Band bottom of a tetragonal array of antidots with space group P4₃2₁2

A particle in the infinite continuum has H = −∇²/(4π²) + V. The cell is spanned by perpendicular vectors of lengths 1, 1 and 1.25. With centres in fractional coordinates, V = 0.6 in balls of radius 0.3 centred at (0.1, 0.1, 0), (0.4, 0.6, 3/4), (0.6, 0.4, 1/4) and (0.9, 0.9, 1/2); and V = 0 elsewhere. Bound its least energy E₀.

Bounds are rounded outwards (lower ones down, upper ones up), and each term in a sum's upper bound is rounded up. Percentage widths come from the printed numbers.

The balls fill f = 4×(4π/3)×0.3³/1.25 ≈ 0.361911 of the cell. So ⟨V⟩ ≈ 0.217147, its variance is σ² ≈ 0.08314, and 0 ≤ E₀ ≤ 0.2172. Wave vectors are listed in the reciprocal basis, so exp(2πi G·r) is periodic for integers G = (h, j, l), and |G|² = h² + j² + 0.64l². The ground state is periodic, and every wave but the constant has kinetic energy t = |G|² ≥ 0.64. Temple's bound is ⟨V⟩ − σ²/(0.64 − ⟨V⟩) ≥ 0.020. Capping all those t at 0.64 lowers H to 0.64 + V minus 0.64 times the projector on the constant. So E is a lower bound if 0.64 + V − E is positive, with harmonic mean at least 0.64. At E = 0.1245 that mean is 1/(0.361911/1.1155 + 0.638089/0.5155) ≈ 0.64010.

The Fourier coefficients are V(G) = V f F S, where F = 3(sin x − x cos x)/x³ at x = 2π|G| × radius, and S is the mean of exp(−2πi G·r) over the centres. Let w sum |V(G)|² over a set of equivalent G, so that by Parseval the w total σ². Among the first shells, it vanishes for (0, 0, 1), (1, 0, 0) and (0, 0, 2). Off the constant, H ≥ t, so by the Schur complement any E below 0.64 with Σ w/(t − E) ≤ ⟨V⟩ − E is a lower bound. Try E = 0.1823, with F and w calculated from unrounded values:

G | count | t | x | F | S | w | w/(t − 0.1823) ≤
(1, 0, 1) | 8 | 1.64 | 2.41 | 0.526 | 0.294 − 0.294i | 0.01805 | 0.01239
(1, 1, 0) | 4 | 2 | 2.67 | 0.448 | 0.655 | 0.01620 | 0.00892
(1, 1, 1) | 8 | 2.64 | 3.06 | 0.327 | −0.476i | 0.009125 | 0.00372
(1, 0, 2) | 8 | 3.56 | 3.56 | 0.190 | 0.809 | 0.008928 | 0.00265
(2, 0, 0) | 4 | 4 | 3.77 | 0.138 | 0.309 | 0.000342 | 0.00009

The remaining 0.0305, or 37% of σ², has t ≥ 4.56 and adds at most 0.00697. The total, 0.03474, is under ⟨V⟩ − E ≥ 0.03484, so E₀ ≥ 0.1823, which beats 0.1245.

Now keep all waves below t = Λ, and write [g] for a function's matrix in them. Schur's bound subtracts ([V²] − [V]²)/(Λ − E) from [V]. Capping the kinetic energy at Λ replaces [V] by [1/(Λ + V − E)]⁻¹ − Λ + E, since a positive g is at least [1/g]⁻¹. Either way, E is a lower bound if t plus that matrix has no eigenvalue below E.

waves | Λ | Ritz (upper) | Schur | capped | width/(⟨V⟩ − E₀) | time
1 | 0.640 | 0.218 | 0.071 | 0.124 | 371% | 4 ms
19 | 2.56 | 0.199 | 0.180 | 0.182 | 67% | 5 ms
41 | 4.56 | 0.1934 | 0.1869 | 0.1874 | 24% | 8 ms
139 | 9.64 | 0.1930 | 0.1902 | 0.1903 | 11% | 52 ms
399 | 18.2 | 0.19204 | 0.19117 | 0.19119 | 3.4% | 0.6 s
1011 | 33.4 | 0.19183 | 0.19150 | 0.19151 | 1.3% | 11 s

So 0.19151 ≤ E₀ ≤ 0.19183. The table's percentages take ⟨V⟩ − E₀ as 0.025317. From 139 waves on, the width falls about as Λ^−1.7. The Ritz state has kinetic energy 0.024, and 28% of its weight in the balls, which fill 36%.

Second-order perturbation theory has Σw/t ≈ 0.01101 + 0.00810 + 0.00346 + 0.00251 + 0.00009, plus at most 0.00669. Its energy, in [0.1852, 0.1920], isn't placed on either side of E₀ by these bounds.

At other strengths:

V scaled by | ⟨V⟩ | capped, one wave | E₀ from 399 waves
−1 | −0.2171 | −0.3534 | [−0.24589, −0.24493]
0.25 | 0.0543 | 0.0467 | [0.05258, 0.05265]
1 | 0.2171 | 0.1245 | [0.19119, 0.19204]
4 | 0.8686 | 0.1954 | [0.5388, 0.5486]